Energy bounds for the spin-½ XX chain with bronze-mean bonds

An infinite chain has spins Sₙ of length ½ (ħ = 1). A bond of type A adds 0.75 (SˣₙSˣₙ₊₁ + SʸₙSʸₙ₊₁) to H, and one of type B adds SˣₙSˣₙ₊₁ + SʸₙSʸₙ₊₁. The letters are those of the infinite word that A → AAAB, B → A generates. Bound the ground-state energy per site, e.

Bounds are rounded outwards (lower ones down, upper ones up). Gaps come from the printed bounds.

The word begins AAABAAABAAABAAAABAAABAAA. The letter counts transform by [[3, 1], [1, 0]], with leading eigenvalue (3 + √13)/2, so A and B have frequencies (1 + √13)/6 and (5 − √13)/6. Counting longer words in the substituted ones gives theirs likewise. Share each term equally among the windows of three spins that hold it. H is the sum of the windows' operators, so e is at least the mean of their lowest levels.

bonds | frequency | operator | lowest level
AA | (−2 + √13)/3 | 0.375 (Sˣ₁Sˣ₂ + Sʸ₁Sʸ₂) + 0.375 (Sˣ₂Sˣ₃ + Sʸ₂Sʸ₃) | −3√2/16 ≈ −0.2652
AB | (5 − √13)/6 | 0.375 (Sˣ₁Sˣ₂ + Sʸ₁Sʸ₂) + 0.5 (Sˣ₂Sˣ₃ + Sʸ₂Sʸ₃) | −0.3125
BA | (5 − √13)/6 | 0.5 (Sˣ₁Sˣ₂ + Sʸ₁Sʸ₂) + 0.375 (Sˣ₂Sˣ₃ + Sʸ₂Sʸ₃) | −0.3125

So e ≥ −0.2872.

On five spins equal shares give −0.2774. Shares may depend on the word, if they still add up along the chain. These optimized and rounded ones do better:

bonds | frequency | operator | lowest level
AAAA | (−7 + 2√13)/3 | 0.1 (Sˣ₁Sˣ₂ + Sʸ₁Sʸ₂) + 0.3 (Sˣ₂Sˣ₃ + Sʸ₂Sʸ₃) + 0.25 (Sˣ₃Sˣ₄ + Sʸ₃Sʸ₄) + 0.1 (Sˣ₄Sˣ₅ + Sʸ₄Sʸ₅) | −(2 + √65)/40 ≈ −0.2516
AAAB | (5 − √13)/6 | 0.1 (Sˣ₁Sˣ₂ + Sʸ₁Sʸ₂) + 0.25 (Sˣ₂Sˣ₃ + Sʸ₂Sʸ₃) + 0.2 (Sˣ₃Sˣ₄ + Sʸ₃Sʸ₄) + 0.1 (Sˣ₄Sˣ₅ + Sʸ₄Sʸ₅) | −(2 + 3√5)/40 ≈ −0.2177
AABA | (5 − √13)/6 | 0.15 (Sˣ₁Sˣ₂ + Sʸ₁Sʸ₂) + 0.3 (Sˣ₂Sˣ₃ + Sʸ₂Sʸ₃) + 0.4 (Sˣ₃Sˣ₄ + Sʸ₃Sʸ₄) + 0.15 (Sˣ₄Sˣ₅ + Sʸ₄Sʸ₅) | −(3 + √109)/40 ≈ −0.3360
ABAA | (5 − √13)/6 | 0.15 (Sˣ₁Sˣ₂ + Sʸ₁Sʸ₂) + 0.4 (Sˣ₂Sˣ₃ + Sʸ₂Sʸ₃) + 0.3 (Sˣ₃Sˣ₄ + Sʸ₃Sʸ₄) + 0.15 (Sˣ₄Sˣ₅ + Sʸ₄Sʸ₅) | −(3 + √109)/40 ≈ −0.3360
BAAA | (5 − √13)/6 | 0.1 (Sˣ₁Sˣ₂ + Sʸ₁Sʸ₂) + 0.2 (Sˣ₂Sˣ₃ + Sʸ₂Sʸ₃) + 0.2 (Sˣ₃Sˣ₄ + Sʸ₃Sʸ₄) + 0.1 (Sˣ₄Sˣ₅ + Sʸ₄Sʸ₅) | −0.2

So e ≥ −0.2710.

From above, cut the chain into blocks in symmetrized ground states, so that cut bonds average to zero. For example, open blocks have ground energies −0.375 for A, −0.500 for B, −0.839 for AAA, −0.952 for AAB and −0.901 for ABA. Optimized cuts give e ≤ −0.203 for blocks of up to 2 spins, −0.230 for 4, −0.237 for 6, −0.243 for 8, −0.246 for 10, −0.248 for 12 and −0.249 for 14. With up to six, the main blocks are AABAA (32% of the spins), BAAAB (32%) and AAAB (13%). After 6 substitutions A and B become blocks of 1549 and 469 spins that tile the chain with the frequencies of A and B. On them, matrix-product states of bond dimension 16 have energies of at most −400.80 and −121.16, so the mean energy over the mean length gives e ≤ −0.2587.

In the optimized lower bounds below, each window may pass to the next any operator on their common spins, which can beat the shares printed above. A gap is the distance to −0.2587, as a fraction of |e| ≈ 0.2587.

spins | words | equal shares | gap | optimized | gap | time
3 | 3 | −0.2872 | 11% | −0.2872 | 11% | 0.1 s
4 | 4 | −0.302 | 17% | −0.287 | 11% | 0.2 s
5 | 5 | −0.2774 | 7.2% | −0.271 | 4.8% | 0.3 s
6 | 6 | −0.284 | 9.8% | −0.271 | 4.8% | 0.9 s
7 | 7 | −0.273 | 5.5% | −0.2653 | 2.6% | 7 s

Hence −0.2653 ≤ e ≤ −0.2587. The lower bound comes from the optimized windows of seven spins in this table, by a separate certificate that is not printed.